Temple and Schur bounds for Cr₄ as a three-armed star

All 4 sites are Cr³⁺ (s = 3/2). H = Σ J Sᵢ·Sⱼ over 3 bonds (model values, cm⁻¹):
J = 18 on 1–3
J = 12 on 1–2, 1–4
Bound E(S), the lowest energy of total spin S, and find the ground state's spin.

Bounds are rounded outwards (lower ones down, upper ones up), and the terms of Schur's sum are rounded up. Errors and differences come from the printed numbers.

With S(…) summing spins, H is H₀ = 12 S₁·S(2,3,4) plus V = 6 S₁·S₃. If S(2,4) and S(2,3,4) have spins a and b, H₀ has Kambe's levels ε = −6 b(b+1) + 6 S(S+1) − 22.5. Also 6 S₁·S₃ ≥ −6×(3/2)×(3/2 + 1) = −22.5.

By Weyl, a sector's nth level is at least its nth ε − 22.5; ρ is this bound for n = 2. Its first Kambe state has ⟨H⟩ = η ≥ E, where each bond of V adds J × projection factors × the dot product of the groups it joins. V's squared elements w to other states follow from 6j symbols, and only nonzero ones are listed. Temple gives E ≥ η − Σw/(ρ − η) if η < ρ. The Schur complement gives E ≥ L if L < ρ and Σ w/(ε − 22.5 − L) ≤ η − L.

S = 3, 10 multiplets: (a, b) = (3, 9/2) at ε = −99, (2, 7/2) at −45, (3, 7/2) at −45, (1, 5/2) at −3, …
  η = −99 + 6×(1/3)×(−33/4) = −115.5, and ρ = −67.5.
  To (3, 7/2) at −45: w = 6²×5/4 = 45
  Temple: E ≥ −115.5 − 45/48 ≥ −116.438.
  Schur: L = −116.42 works, as 45/48.92 ≤ 0.9199 ≤ 0.92.

S = 2, 11 multiplets: (a, b) = (2, 7/2) at ε = −81, (3, 7/2) at −81, (1, 5/2) at −39, (2, 5/2) at −39, …
  η = −81 + 6×(3/7)×(−27/4) = −1377/14, between −98.3572 and −98.3571. The lowest ε is degenerate, so Weyl's E ≥ −103.5 stands.

Diagonalization certifies −116.19518 ≤ E(3) ≤ −116.19517. Errors from that upper end, relative to η − E ≈ −115.5 + 116.19517 = 0.69517, with Schur and Ritz keeping the lowest Kambe states exactly:
  Weyl: ≥ −121.5 (763%)
  Temple: ≥ −116.438 (35%)
  1 state: ≥ −116.42 (32%), ≤ −115.5 (100%)
  3 states: ≥ −116.1980 (0.41%), ≤ −116.183 (1.8%)
  6 states: ≥ −116.19519 (<0.01%), ≤ −116.19506 (0.016%)
Second-order perturbation theory, −115.5 − 45/54 ≈ −116.333, is too low by 20% of η − E.

For other spins Weyl gives E(1) ≥ −85.5 from (1, 5/2), E(4) ≥ −73.5 from (3, 9/2), E(0) ≥ −67.5 from (0, 3/2), and no less for the rest. So S = 3 is lowest, by between −103.5 + 116.19517 = 12.69517 and −98.3571 + 116.19518 = 17.83808 cm⁻¹.